A lower bound from an effective Hamiltonian: 4 electrons in 4 orbitals of dihydroxycarbene with its C–O3–H5 angle at 180°

Dihydroxycarbene (CH₂O₂, SMILES O[C]O, with its heavy atoms numbered from the left), with its C–O3–H5 angle set to 180°. Bond lengths in Å: O3–H5 0.99. We keep 4 electrons in 4 localized RHF/def2-SVP orbitals, and freeze the other 20. Filled in the mean field: 1 = σ(O3–H5), 2 = p(O3). Empty: 3 = p(C), 4 = σ*(O3–H5).
H = Σ h_pq E_pq + ½ Σ (pq|rs) (E_pq E_rs − δ_qr E_ps), where E_pq = a†_p↑ a_q↑ + a†_p↓ a_q↓. It is defined by these rounded integrals, in millihartree, with h_pq = h_qp and (pq|rs) = (qp|rs) = (rs|pq). Any others are small, and are set to zero.
h11 = −3171, h22 = −2464, h33 = −1152, h44 = −1739, h14 = −398, h23 = 352
(11|11) = 848, (11|22) = 634, (11|33) = 329, (11|44) = 693, (22|22) = 697, (22|33) = 412, (22|44) = 505, (33|33) = 567, (33|44) = 281, (44|44) = 687
(12|12) = 78, (13|13) = 15, (14|14) = 156, (23|23) = 71, (24|24) = 21, (34|34) = 5
(11|14) = 133, (11|23) = −135, (22|14) = 148, (22|23) = −115, (33|14) = 56, (33|23) = 51, (44|14) = 20, (44|23) = −98
(12|13) = −33, (12|24) = 31, (12|34) = −16, (13|24) = −14, (13|34) = 7, (14|23) = −45, (24|34) = −9

The aim is a lower bound on the lowest singlet level of one symmetry from a small matrix. The search is for the few configurations that have to be treated exactly. The exact low levels and their states were computed first, by diagonalization. No proof relies on them, but they were used to pose the problem, and help to choose the symmetry, where to start, which bounds to try or keep and when to stop. A ket such as |2ud0⟩ is the normalized, spin-adapted configuration with those occupations n1, n2, …, where u and d are single electrons that raise and lower the running spin by ½ (Condon–Shortley phases, creators in orbital order). Numbers are shown rounded, so 0.00 need not be exactly zero, and bounds are rounded outwards. Any number whose inputs aren't all shown comes from unrounded values, and a list of the lowest or largest may stop within a tie.

Setting up
Every term of H conserves the parity of n2 + n3. E₁ ≤ E₂ ≤ … are the levels of H on the 12 singlet configurations of 4 electrons with n2 + n3 even.
Measure energies from ⟨2200|H|2200⟩ = 2h11 + 2h22 + (11|11) + (22|22) + 4(11|22) − 2(12|12) = −2·3171 − 2·2464 + 848 + 697 + 4·634 − 2·78 = −7345. The mean field of |2200⟩, F_pq = h_pq + Σ_r n_r [(pq|rr) − ½(pr|rq)], has F11 = −1133, F22 = −577, F33 = 244 and F44 = 480.
The lowest diagonal energies:
  |2200⟩ at 0
  ⟨2ud0|H|2ud0⟩ = F33 − F22 − (22|33) + 2(23|23) = 244 + 577 − 412 + 2·71 = 551 (p(O3) → p(C))
  ⟨u20d|H|u20d⟩ = F44 − F11 − (11|44) + 2(14|14) = 480 + 1133 − 693 + 2·156 = 1232 (σ → σ*)
  |2020⟩ at 1400

Round 1
Gershgorin's theorem, with positive weights w, comes from a square (w_g c_f ± w_f c_g)² in the amplitudes of each two coupled configurations. Outside a chosen model space, it puts H above the diagonal matrix G_f = H_ff − R_f/w_f, with R_f = Σ |H_fg| w_g over the others outside. If the model space has m configurations, then by min-max level m + 1 is at least the lowest row G_f.
Take |2200⟩ as the model space. To reach a target t, start at w = 1 and keep raising each weight to the first whole number above R_f/(H_ff − t).
Take the target t = 210, the best for the fold below of ten that were tried, each raised by bisection as far as limited weights allow. One row falls short, needing 765/341 = 2.2 for |2ud0⟩. The weights settle at 3 for |2ud0⟩; 2 for |2020⟩; 1 elsewhere. For example:
  |2ud0⟩: 551 − (234.8·2 to |2020⟩ + 156 to |0ud2⟩ + 374.7 to 6 others)/3 = 218
Solving numerically puts the best energy e for the fold below near −29. For comparison, first take e = 0.
Let i and j run over a model space, and on the span of the other configurations let H be at least a diagonal matrix with entries b_f > e. Completing the square in their amplitudes folds them into the effective Hamiltonian M_ij = H_ij − Σ_f H_if H_fj/(b_f − e) (Löwdin's partitioning). As H − e has no more negative eigenvalues than M − e, and M falls as e rises, level k is at least the lesser of e and M's k-th eigenvalue.
Fold into |2200⟩, with b_f = G_f and e = 0. The largest terms:
  |2020⟩: coupling 71; H_ff = 1400, b_f − e = 770
  |uudd⟩: coupling −54; H_ff = 1721.5, b_f − e = 455
  |udud⟩: coupling 59; H_ff = 1624.5, b_f − e = 815
  |0202⟩: coupling 156; H_ff = 2301, b_f − e = 1826
Then:
  M11 = 0 − 156²/1826 − 71²/770 − 54²/455 − … = −30.94
So E₁ ≥ −31.0. As e falls from 0, M rises at the rate Σ H_1f²/(b_f − e)² = 0.035 at first, so the two meet below −31/1.035 = −29, rounded up.
Fold into |2200⟩, with b_f = G_f and e = −29. The largest terms:
  |2020⟩: coupling 71; H_ff = 1400, b_f − e = 799
  |uudd⟩: coupling −54; H_ff = 1721.5, b_f − e = 484
  |udud⟩: coupling 59; H_ff = 1624.5, b_f − e = 844
  |0202⟩: coupling 156; H_ff = 2301, b_f − e = 1855
Then:
  M11 = 0 − 156²/1855 − 71²/799 − 54²/484 − … = −30.0
So E₁ ≥ −30.
A configuration with the coupling v to M's eigenvector costs the bound v²/(b_f − e), against a second-order estimate of v²/(H_ff − e). Moving it into the model space should save about the difference, but moving in a low configuration may instead raise every b_f.
Candidates:
  |2ud0⟩: H_ff = 551, v = 0, cost 0, estimate 0
  |2020⟩: H_ff = 1400, v = 71, cost 6.3, estimate 3.5
  |uudd⟩: H_ff = 1721.5, v = −53.7, cost 6.0, estimate 1.65
  |0202⟩: H_ff = 2301, v = 156, cost 13, estimate 10
Moving in each pair, with a new scan of the targets for each, but keeping equal weights where they do nearly as well:
  |2ud0⟩ and |2020⟩, with equal weights: E₁ ≥ −23.81
  |2ud0⟩ and |uudd⟩, with equal weights: E₁ ≥ −22.86
  |2ud0⟩ and |0202⟩, with t = 0.2 H_ff + 850: E₁ ≥ −21.02
  |2020⟩ and |uudd⟩, with t = 400: E₁ ≥ −21.26
  |2020⟩ and |0202⟩, with t = 0.6 H_ff: E₁ ≥ −20.30
  |uudd⟩ and |0202⟩, with t = 240: E₁ ≥ −21.03

Round 2
Take |2200⟩, |2020⟩ and |0202⟩ as the model space.
Take the target t = 0.6 H_ff. Two rows fall short, needing 531/220 = 2.4 for |2ud0⟩ and 867/689 = 1.3 for |uudd⟩. The weights settle at 31 for |2ud0⟩; 18 for |uudd⟩; 15 for |udud⟩; 13 for |0ud2⟩; 12 for |u02d⟩; 11 for |u20d⟩; 7 for |0022⟩; 4 for |2002⟩; 3 for |0220⟩. For example:
  |2ud0⟩: 551 − (156·13 to |0ud2⟩ + 83·18 to |uudd⟩ + 3147 to 5 others)/31 = 336
Fold into |2200⟩, |2020⟩ and |0202⟩, with b_f = 0.6 H_ff and e = −20.3. The largest terms:
  |2ud0⟩: couplings 0, 235, 0; H_ff = 551, b_f − e = 351
  |u20d⟩: couplings 0, 0, −160; H_ff = 1232, b_f − e = 759.5
  |uudd⟩: couplings −54, −78, −78; H_ff = 1721.5, b_f − e = 1053
  |u02d⟩: couplings 0, −226, 0; H_ff = 2747, b_f − e = 1668.5
  |0022⟩: couplings 0, 156, 71; H_ff = 3931, b_f − e = 2379
Then:
  M11 = 0 − 59²/995 − 54²/1053 − 21²/932 − … = −6.84
  M22 = 1400 − 235²/351 − 226²/1668.5 − 156²/2379 − … = 1192.58
  M33 = 2301 − 160²/759.5 − 78²/932 − 78²/1053 − … = 2250.00
  M23 = 0 − 78·78/1053 − 156·71/2379 − 5·78/932 + … = −11.24
  M13 = 156 − 54·78/1053 − 21·78/932 − 59·13/995 + … = 149.46
M's lower triangle:
  |2200⟩: −6.84
  |2020⟩: 65.47, 1192.584
  |0202⟩: 149.46, −11.24, 2250.00
Its eigenvalues are −20.29, 1196.14 and 2259.90. So E₁ ≥ −20.3.
The eigenvector for E₁ is (1.00, −0.05, −0.07). Candidates:
  |2ud0⟩: H_ff = 551, v = −12.8, cost 0.46, estimate 0.29
  |u20d⟩: H_ff = 1232, v = 10.5, cost 0.15, estimate 0.088
  |uudd⟩: H_ff = 1721.5, v = −44, cost 1.8, estimate 1.1
  |udud⟩: H_ff = 1624.5, v = 57, cost 3.3, estimate 2.0
Moving in each pair, with a new scan of the targets for each:
  |2ud0⟩ and |u20d⟩, with t = 1360: E₁ ≥ −18.93
  |2ud0⟩ and |uudd⟩, with t = 0.6 H_ff + 390: E₁ ≥ −18.33
  |2ud0⟩ and |udud⟩, with t = 1150: E₁ ≥ −18.19
  |u20d⟩ and |uudd⟩, with t = 0.7 H_ff + 40: E₁ ≥ −18.70
  |u20d⟩ and |udud⟩, with t = 0.6 H_ff + 100: E₁ ≥ −18.54
  |uudd⟩ and |udud⟩, with t = 420: E₁ ≥ −18.49

Round 3
Take |2200⟩, |2020⟩, |0202⟩, |2ud0⟩ and |udud⟩ as the model space.
Take the target t = 1150. Two rows fall short, needing 217/82 = 2.6 for |u20d⟩ and 618/571.5 = 1.1 for |uudd⟩. The weights settle at 3 for |u20d⟩; 2 for |uudd⟩; 1 elsewhere. For example:
  |u20d⟩: 1232 − (76 to |0ud2⟩ + 71 to |u02d⟩ + 86 to 3 others)/3 = 1154
Fold into |2200⟩, |2020⟩, |0202⟩, |2ud0⟩ and |udud⟩, with b_f = G_f and e = −18.19. The largest terms:
  |2002⟩: couplings 21, 5, 78, −13, −18; H_ff = 1520, b_f − e = 1287
  |u20d⟩: couplings 0, 0, −160, −74, −43; H_ff = 1232, b_f − e = 1173
  |uudd⟩: couplings −54, −78, −78, −83, −165; H_ff = 1721.5, b_f − e = 1415
  |u02d⟩: couplings 0, −226, 0, −76, −110; H_ff = 2747, b_f − e = 1541
  |0ud2⟩: couplings 0, 0, 71, 156, 111; H_ff = 2967, b_f − e = 1816
  |0022⟩: couplings 0, 156, 71, 0, 59; H_ff = 3931, b_f − e = 3114
Then:
  M11 = 0 − 53.7²/1415 − 21²/1287 − 15²/2745 = −2.46
  M22 = 1400 − 226²/1541 − 156²/3114 − 78²/1415 − … = 1352.43
  M33 = 2301 − 160²/1173 − 78²/1287 − 78²/1415 − … = 2265.82
  M44 = 551 − 156²/1816 − 83²/1415 − 74²/1173 − … = 523.36
  M25 = 13 − 226·110/1541 − 78·165/1415 − 156·59/3114 + … = −14.58
M's lower triangle:
  |2200⟩: −2.46
  |2020⟩: 67.534, 1352.434
  |0202⟩: 151.74, −8.30, 2265.82
  |2ud0⟩: −3.21, 217.736, −20.06, 523.36
  |udud⟩: 53.11, −14.58, −6.53, 54.75, 1587.51
Its eigenvalues are −18.18, 467.49, 1409.065, 1592.07 and 2276.22. So E₁ ≥ −18.19.

A trial state for E₁
Let ψ be the normalized lowest state in a trial space of selected configurations, with the mean μ (an upper bound), the residual r = (H − μ)ψ and the variance σ² = |r|². Select |2200⟩, |2020⟩, |0202⟩, |2ud0⟩ and |udud⟩. Then μ = −16.48 and σ² = 2580. Here ψ = 1.00|2200⟩ − 0.07|0202⟩ − 0.05|2020⟩ − 0.04|udud⟩ + 0.03|2ud0⟩.
The largest |r| are 40 on |uudd⟩, 16 on |2002⟩ and 15 on |0022⟩. Totals above each cut:
  above 30: one configuration, gain 0.94, share 63%
  above 10: six configurations, gain 1.4, share 99.2%
Here the gains are second-order estimates, and the shares are parts of |r|². Add all above 10, which takes the trial space from five to 11 configurations. Then μ = −17.9 and σ² = 56.8.

Result
So E₁ lies in [−18.19, −17.9], a window of 0.29. Diagonalization gives E₁ = −17.9516 and E₂ = 470 (computed).

A second case: 3 electrons in a doublet, with the same Hamiltonian

The aim is a lower bound on the lowest doublet level of one symmetry from a small matrix. The search is for the few configurations that have to be treated exactly. Again the exact levels and states were used to pose the problem, and help to choose the symmetry, where to start, which bounds to try or keep and when to stop.

Setting up
Every term of H conserves the parity of n2 + n3. E₁ ≤ E₂ ≤ … are the levels of H on the 10 doublet configurations of 3 electrons with n2 + n3 odd.
Measure energies from ⟨2u00|H|2u00⟩ = 2h11 + h22 + (11|11) + 2(11|22) − (12|12) = −2·3171 − 2464 + 848 + 2·634 − 78 = −6768. The mean field of |2u00⟩ has F11 = −1728, F22 = −925.5, F33 = −132.5, F44 = −14.5, F14 = −132.5 and F23 = 57.5.
The lowest diagonal energies:
  |2u00⟩ at 0
  ⟨20u0|H|20u0⟩ = F33 − F22 + ½(22|22) − (22|33) + ½(23|23) = −132.5 + 925.5 + ½·697 − 412 + ½·71 = 765 (p(O3) → p(C))
  ⟨ud0u|H|ud0u⟩ = F44 − F11 − (11|44) + 1.5(12|12) + ½(14|14) = −14.5 + 1728 − 693 + 1.5·78 + ½·156 = 1215.5 (σ → σ*)
  |uu0d⟩ at 1236.5, |u0du⟩ at 1943.5, |u0ud⟩ at 2074.5

Round 1
Take |2u00⟩ as the model space.
Take the target t = 570, the best for the fold below of ten that were tried, each raised by bisection as far as limited weights allow. Two rows fall short, needing 745/195 = 3.8 for |20u0⟩ and 711/666.5 = 1.1 for |uu0d⟩. The weights settle at 7 for |20u0⟩; 2 for |ud0u⟩, |uu0d⟩, |u0du⟩ and |u0ud⟩; 1 elsewhere. For example:
  |20u0⟩: 765 − (256·2 to |u0ud⟩ + 158·2 to |u0du⟩ + 396 to 5 others)/7 = 590
Solving numerically puts the best energy e for the fold below near −90. For comparison, first take e = 0.
Fold into |2u00⟩, with b_f = G_f and e = 0. The largest terms:
  |20u0⟩: coupling 115; H_ff = 765, b_f − e = 590
  |uu0d⟩: coupling 143; H_ff = 1236.5, b_f − e = 580
  |ud0u⟩: coupling 127; H_ff = 1215.5, b_f − e = 868
  |0u02⟩: coupling 156; H_ff = 2502, b_f − e = 1245
Then:
  M11 = 0 − 143²/580 − 115²/590 − 156²/1245 − … = −101.8
So E₁ ≥ −101.8. As e falls from 0, M rises at the rate Σ H_1f²/(b_f − e)² = 0.144 at first, so the two meet below −101.8/1.144 = −88.
Fold into |2u00⟩, with b_f = G_f and e = −90. The largest terms:
  |20u0⟩: coupling 115; H_ff = 765, b_f − e = 680
  |uu0d⟩: coupling 143; H_ff = 1236.5, b_f − e = 670
  |ud0u⟩: coupling 127; H_ff = 1215.5, b_f − e = 958
  |0u02⟩: coupling 156; H_ff = 2502, b_f − e = 1335
Then:
  M11 = 0 − 143²/670 − 115²/680 − 156²/1335 − … = −90.32
So E₁ ≥ −90.4.
Candidates:
  |20u0⟩: H_ff = 765, v = 115, cost 19, estimate 15
  |uu0d⟩: H_ff = 1236.5, v = 143, cost 31, estimate 15
  |u0ud⟩: H_ff = 2074.5, v = 55, cost 4.1, estimate 1.4
  |0u02⟩: H_ff = 2502, v = 156, cost 18, estimate 9.4
Moving in each one, with a new scan of the targets for each:
  |20u0⟩, with t = 0.4 H_ff + 430: E₁ ≥ −67.9
  |uu0d⟩, with t = 530: E₁ ≥ −61.2
  |u0ud⟩, with t = 0.5 H_ff + 230: E₁ ≥ −75.8
  |0u02⟩, with t = 510: E₁ ≥ −72.4

Round 2
Take |2u00⟩ and |uu0d⟩ as the model space.
Take the target t = 530. One row falls short, needing 690/235 = 2.9 for |20u0⟩. The weights settle at 3 for |20u0⟩; 1 elsewhere. For example:
  |20u0⟩: 765 − (256 to |u0ud⟩ + 158 to |u0du⟩ + 276 to 4 others)/3 = 535
Fold into |2u00⟩ and |uu0d⟩, with b_f = G_f and e = −61.2. The largest terms:
  |20u0⟩: couplings 115, 55; H_ff = 765, b_f − e = 596
  |ud0u⟩: couplings 127, 117; H_ff = 1215.5, b_f − e = 951
  |u0ud⟩: couplings 55, 147.5; H_ff = 2074.5, b_f − e = 733
  |02u0⟩: couplings 33, −17; H_ff = 2138, b_f − e = 1575
  |0u02⟩: couplings 156, 320; H_ff = 2502, b_f − e = 2165
Then:
  M11 = 0 − 115²/596 − 127²/951 − 156²/2165 − … = −55.3
  M22 = 1236.5 − 320²/2165 − 147.5²/733 − 117²/951 − … = 1139.2
  M12 = 143.3 − 156·320/2165 − 127·117/951 − 55·147.5/733 + … = 83.3
M's lower triangle:
  |2u00⟩: −55.3
  |uu0d⟩: 83.3, 1139.2
Its eigenvalues are −61.1 and 1145.0. So E₁ ≥ −61.2.
The eigenvector for E₁ is (1.00, −0.07). Candidates:
  |20u0⟩: H_ff = 765, v = 111, cost 21, estimate 15
  |ud0u⟩: H_ff = 1215.5, v = 118, cost 15, estimate 11
  |u0ud⟩: H_ff = 2074.5, v = 44.8, cost 2.7, estimate 0.94
Moving in each one, with a new scan of the targets for each:
  |20u0⟩, with t = 1110: E₁ ≥ −51.1
  |ud0u⟩, with t = 620: E₁ ≥ −53.3
  |u0ud⟩, with t = 620: E₁ ≥ −55.9

Round 3
Take |2u00⟩, |uu0d⟩ and |20u0⟩ as the model space.
Take the target t = 1110. One row falls short, needing 298/105.5 = 2.8 for |ud0u⟩. The weights settle at 3 for |ud0u⟩; 1 elsewhere. For example:
  |ud0u⟩: 1215.5 − (141 to |0u02⟩ + 90.5 to |u0du⟩ + 67 to 4 others)/3 = 1116
Fold into |2u00⟩, |uu0d⟩ and |20u0⟩, with b_f = G_f and e = −51.1. The largest terms:
  |ud0u⟩: couplings 127, 117, 9.2; H_ff = 1215.5, b_f − e = 1167
  |u0ud⟩: couplings 55, 147.5, 256; H_ff = 2074.5, b_f − e = 1475
  |u0du⟩: couplings 12, 7.8, 158; H_ff = 1943.5, b_f − e = 1296
  |0u02⟩: couplings 156, 320, 0; H_ff = 2502, b_f − e = 1873
  |00u2⟩: couplings 0, 38, 156; H_ff = 3382, b_f − e = 2487
Then:
  M11 = 0 − 127²/1167 − 156²/1873 − 55²/1475 − … = −29.6
  M22 = 1236.5 − 320²/1873 − 147.5²/1475 − 117²/1167 − … = 1154.7
  M33 = 765 − 256²/1475 − 158²/1296 − 156²/2487 − … = 687.8
  M12 = 143.3 − 156·320/1873 − 127·117/1167 − 55·147.5/1475 + … = 98.8
  M23 = 55.1 − 147.5·256/1475 − 38·156/2487 − 7.8·158/1296 + … = 26.1
M's lower triangle:
  |2u00⟩: −29.6
  |uu0d⟩: 98.8, 1154.7
  |20u0⟩: 101.4, 26.1, 687.8
Its eigenvalues are −51.0, 698.5 and 1165.4. So E₁ ≥ −51.1.

A trial state for E₁
Select |2u00⟩, |uu0d⟩ and |20u0⟩. Then μ = −31.1 and σ² = 28200. Here ψ = 0.99|2u00⟩ − 0.14|20u0⟩ − 0.11|uu0d⟩.
The largest |r| are 120 on |0u02⟩, 111 on |ud0u⟩ and 25 on |00u2⟩. Add all above 100, which takes the trial space from three to five configurations. Then μ = −45.97 and σ² = 2330.

Result
So E₁ lies in [−51.1, −45.9], a window of 5.2. Diagonalization gives E₁ = −46.86 and E₂ = 705 (computed).